He⁺ in a hard sphere with an electric field

In atomic units and without spin, H = ½p² − 2/r + 10z in the continuum ball r < 1, with ψ = 0 at its wall. Enclose E, the lowest level with L_z = 1. Levels are counted within that sector.

Bounds are rounded outwards (lower ones and floors down, upper ones up). Gaps come from the printed numbers.

Split off U = 10z, which is at least −10 in the ball. The rest separates, and local energies bound its first levels:
level | orbital | at least | with U = −10
1 | 2p | 6.30 | −3.70
2 | 3d | 13.31 | 3.31
3 | 4f | 21.36 | 11.36
4 | 3p | 25.07 | 15.07

Try f = r(1 − r)Y(1, 1), where Y(ℓ, m) are normalized spherical harmonics with Condon–Shortley signs.
  zY(1, 1) = r[(√5/5)Y(2, 1)], and ⟨r⟩ = 5/8.
With ⟨½p²⟩ = 21/2 and ⟨1/r⟩ = 7/4, E ≤ 10.5 − 3.5 ≤ 7.00, and the variance is 43.33. Temple's bound E ≥ ⟨H⟩ − variance/(ρ − ⟨H⟩) needs a floor ρ under level 2 but above ⟨H⟩, and 3.31 is too low.

To raise it, replace U by sU − 10(1 − s), so that every level rises with s. A floor ρ for one level then stays valid at larger s. There, each negative root of (H − ρ)v = μ(H − ρ)²v in a basis gives a floor ρ + 1/μ for one of the levels below (Lehmann). With 105 polynomials, and each s chosen beforehand from their Ritz values:
s | floor used | new floors, from level 1 | seconds, given the matrices
0.3 | 15.07 for level 4 | −0.79, 6.27, 14.35 | 0.005
1 | 14.35 for level 3 | 5.33, 12.96 | 0.004
With ρ = 12.96 as the floor for level 2, the single function f gives about 7.000 − 43.33/5.96, so E ≥ −0.3. Four orthogonal functions, each normalized, do better:
function | row of H | row of H² | coefficient
r(1 − r)Y(1, 1) | 7.000, 3.873, 2.887, 0 | 92.333, 242.449, 69.282, 35.518 | 50
r(1 − r)(r − 5/8)Y(1, 1) | 3.873, 28.200, 1.342, 2.472 | 242.449, 1354.309, 89.443, 212.003 | −9
r²(1 − r)Y(2, 1) | 2.887, 1.342, 15.000, 7.237 | 69.282, 89.443, 384.218, 812.123 | −8
r²(1 − r)(r − 7/10)Y(2, 1) | 0, 2.472, 7.237, 44.524 | 35.518, 212.003, 812.123, 3709.893 | 2
That mixture has ⟨H⟩ ≈ 14999.668/2649 ≈ 5.662, ⟨H²⟩ ≈ 92694.701/2649 ≈ 34.992 and variance 2.93, so 5.26 ≤ E ≤ 5.67.

Lehmann's lower bound is Temple's for the best mixture. Here it and Ritz's upper bound use polynomials in r, x, y and z that vanish at the wall, and Δ ≈ 7.62 is the distance to level 2.
degree | functions | Lehmann from 12.96 | Ritz | gap/Δ | seconds, given the matrices
2 | 1 | −0.3 | 7.1 | 0.97 | 0.003
3 | 3 | 5.21 | 5.59 | 0.050 | 0.003
4 | 6 | 5.313 | 5.358 | 0.0059 | 0.003
5 | 10 | 5.3356 | 5.3391 | 4.6e-4 | 0.003
6 | 15 | 5.33790 | 5.33807 | 2.2e-5 | 0.003
8 | 28 | 5.3380126 | 5.3380145 | 2.5e-7 | 0.004
The first floor, 3.31, is below E itself.

The best function has ⟨z⟩ ≈ −0.187 (f has 0), and its largest weights are 0.8784 on Y(1, 1), 0.1167 on Y(2, 1), 0.0048 on Y(3, 1), 8.9e-5 on Y(4, 1) and 9.1e-7 on Y(5, 1) (uncertified).

Scaling the applied field:
factor | steps in s | level 2's floor before | after | lower | upper
0.1 | 1 | 12.31 | 13.30 | 6.2940 | 6.2941
0.3 | 1 | 10.31 | 13.27 | 6.2143 | 6.2144
0.7 | 1 | 6.31 | 13.14 | 5.8224 | 5.8225
1 | 2 | 3.31 | 12.96 | 5.3380 | 5.3381
1.3 | 3 | 0.31 | 12.71 | 4.7063 | 4.7064